Counting the levels of a cored logarithmic potential

In the continuum in three dimensions, H = −∇² + V(r) (ħ = 1, mass ½), with V(r) = 0.5 ln(1 + r²). For E = 3, 2.7 and 2.3, limit the number N(ℓ) of levels below E with angular momentum ℓ, and the total Σ(2ℓ + 1)N(ℓ).

Limits and their constants are rounded outwards to the digits shown (lower ones down, upper ones up), before being turned into whole counts. The tables' limits and the percentages come from the printed numbers.

In t = ln r, N(ℓ) counts the levels of −d²/dt² − q below −λ², where λ = ℓ + ½ and q = r²(E − V). At E = 3, q = 3r² − 0.5r² ln(1 + r²), which peaks at r ≈ 12 and vanishes at 20.1. As q ≤ 73.71 ≤ 9.5², only ℓ ≤ 8 can count (Hardy). Each nodal interval needs its own share of ∫q₊^p dt, where q₊ = max(q, 0) (Bargmann for p = 1, otherwise Glaser–Martin–Grosse–Thirring):
∫q₊ dt ≈ 99.107, times 1/2, gives N ≤ 49.56/λ
∫q₊² dt ≈ 4988.82, times 3/16, gives N ≤ 935.5/λ³
∫q₊⁴ dt ≈ 1.8804×10⁷, times 945/8192, gives N ≤ 2170000/λ⁷
∫√q₊ dt ≈ 17.342, times 2/π, gives N ≤ 11.05, as V is monotonic (Calogero–Cohn)
Solvable wells in t, with y ∝ r^b, give both limits. Morse's c + A(2y − y²) has ⌈(√A − √(λ² − c))/|b| − ½⌉ levels. Pöschl and Teller's c + Ay/(1 + y)² has ⌈(√(A + b²/4) − 2√(λ² − c))/b − ½⌉ levels. A negative count means none. Interval arithmetic proves:
(a) Aimed at ℓ = 6, y = (r/12)^(5/4) allows q ≥ −22.78 + 96(2y − y²), so N ≥ ⌈7.338 − 4√(λ² + 22.78)/5⌉.
(b) Aimed at ℓ = 0, y = (r/12)^(3/2) allows q ≥ −0.89 + 73(2y − y²), so N ≥ ⌈5.196 − 2√(λ² + 0.89)/3⌉.
(c) Aimed at ℓ = 6, y = (r/11)⁴ allows q ≤ 26.39 + 224y/(1 + y)², so N ≤ ⌈3.275 − √(λ² − 26.39)/2⌉ for λ² > 26.39.
(d) Aimed at ℓ = 0, y = r/12 allows q ≤ 75(2y − y²), so N ≤ ⌈8.161 − λ⌉.
The table has the three integral limits that depend on λ, which are to be rounded down, and the lettered ones, which are to be rounded up. Then come the range that all the limits prove, Calogero and Cohn's included, and the true N from a validated node count.
ℓ | p=1 | p=2 | p=4 | (a) | (b) | (c) | (d) | proved | N
0 | 99.2 | 7490 | 278000000 | 3.49 | 4.48 | none | 7.67 | 5–8 | 5
1 | 33.1 | 278 | 128000 | 3.33 | 4.01 | none | 6.67 | 5–7 | 5
2 | 19.9 | 59.9 | 3560 | 3.02 | 3.41 | none | 5.67 | 4–6 | 4
3 | 14.2 | 21.9 | 338 | 2.60 | 2.77 | none | 4.67 | 3–5 | 3
4 | 11.1 | 10.3 | 58.1 | 2.09 | 2.13 | none | 3.67 | 3–4 | 3
5 | 9.02 | 5.63 | 14.3 | 1.51 | 1.47 | 2.30 | 2.67 | 2–3 | 2
6 | 7.63 | 3.41 | 4.43 | 0.88 | 0.81 | 1.29 | 1.67 | 1–2 | 1
7 | 6.61 | 2.22 | 1.63 | 0.22 | 0.15 | 0.55 | 0.67 | 1 | 1
8 | 5.84 | 1.53 | 0.68 | −0.47 | −0.51 | −0.11 | −0.33 | 0 | 0
The total, 138, is bracketed by 5 + 15 + 20 + 21 + 27 + 22 + 13 + 15 = 138 and 8 + 21 + 30 + 35 + 36 + 33 + 26 + 15 = 204. For ℓ ≤ 8, Bargmann alone allows 855, and all the integrals 375. Numerically, as λ rises from ½, N drops at λ ≈ 1.84, 3.44, 4.96, 6.43 and 7.87. These have Σλ ≈ 24.54 and Σλ³ ≈ 922.3, which are 50% and 99% of their Lieb–Thirring limits, 49.56 and 935.5.

At E = 2.7, q = 2.7r² − 0.5r² ln(1 + r²), which peaks at r ≈ 9.0 and vanishes at 14.8. As q ≤ 40.23 ≤ 6.5², only ℓ ≤ 5 can count. The integrals are about 53.752, 1479.6, 1662900 and 12.704, so N ≤ 26.88/λ, 277.5/λ³, 191900/λ⁷ and 8.09.
(a) Aimed at ℓ = 0, y = (r/9)^(3/2) allows q ≥ −0.56 + 40(2y − y²), so N ≥ ⌈3.716 − 2√(λ² + 0.56)/3⌉.
(b) Aimed at ℓ = 4, y = (r/8.2)⁴ allows q ≤ 14.63 + 120y/(1 + y)², so N ≤ ⌈2.284 − √(λ² − 14.63)/2⌉ for λ² > 14.63.
(c) Aimed at ℓ = 0, y = r/8.3 allows q ≤ 41(2y − y²), so N ≤ ⌈5.904 − λ⌉.
ℓ | p=1 | p=2 | p=4 | (a) | (b) | (c) | proved | N
0 | 53.8 | 2220 | 24600000 | 3.11 | none | 5.41 | 4–6 | 4
1 | 17.92 | 82.3 | 11300 | 2.59 | none | 4.41 | 3–5 | 3
2 | 10.8 | 17.8 | 315 | 1.97 | none | 3.41 | 2–4 | 3
3 | 7.68 | 6.48 | 29.9 | 1.32 | none | 2.41 | 2–3 | 2
4 | 5.98 | 3.05 | 5.14 | 0.67 | 1.10 | 1.41 | 1–2 | 1
5 | 4.89 | 1.67 | 1.27 | 0.01 | 0.31 | 0.41 | 1 | 1
The total, 62, is bracketed by 4 + 9 + 10 + 14 + 9 + 11 = 57 and 6 + 15 + 20 + 21 + 18 + 11 = 91.

At E = 2.3, q = 2.3r² − 0.5r² ln(1 + r²), which peaks at r ≈ 6.0 and vanishes at 9.92. As q ≤ 17.81 ≤ 4.5², only ℓ ≤ 3 can count. The integrals are about 23.471, 286.82, 63267 and 8.3200, so N ≤ 11.74/λ, 53.78/λ³, 7299/λ⁷ and 5.30.
(a) Aimed at ℓ = 0, y = (r/6)^(3/2) allows q ≥ −0.42 + 18(2y − y²), so N ≥ ⌈2.328 − 2√(λ² + 0.42)/3⌉.
(b) Aimed at ℓ = 2, y = (r/5.4)³ allows q ≤ 3.07 + 64y/(1 + y)², so N ≤ ⌈2.214 − 2√(λ² − 3.07)/3⌉ for λ² > 3.07.
(c) Aimed at ℓ = 0, y = (r/4.5)^(5/2) allows q ≤ 0.19 + 92y/(1 + y)², so N ≤ ⌈3.370 − 4√(λ² − 0.19)/5⌉.
ℓ | p=1 | p=2 | p=4 | (a) | (b) | (c) | proved | N
0 | 23.5 | 431 | 935000 | 1.78 | none | 3.18 | 2–4 | 2
1 | 7.83 | 15.94 | 428 | 1.23 | none | 2.23 | 2–3 | 2
2 | 4.70 | 3.45 | 11.96 | 0.60 | 1.03 | 1.41 | 1–2 | 1
3 | 3.36 | 1.26 | 1.14 | −0.05 | 0.20 | 0.60 | 0–1 | 0
The total, 13, is bracketed by 2 + 6 + 5 = 13 and 4 + 9 + 10 + 7 = 30.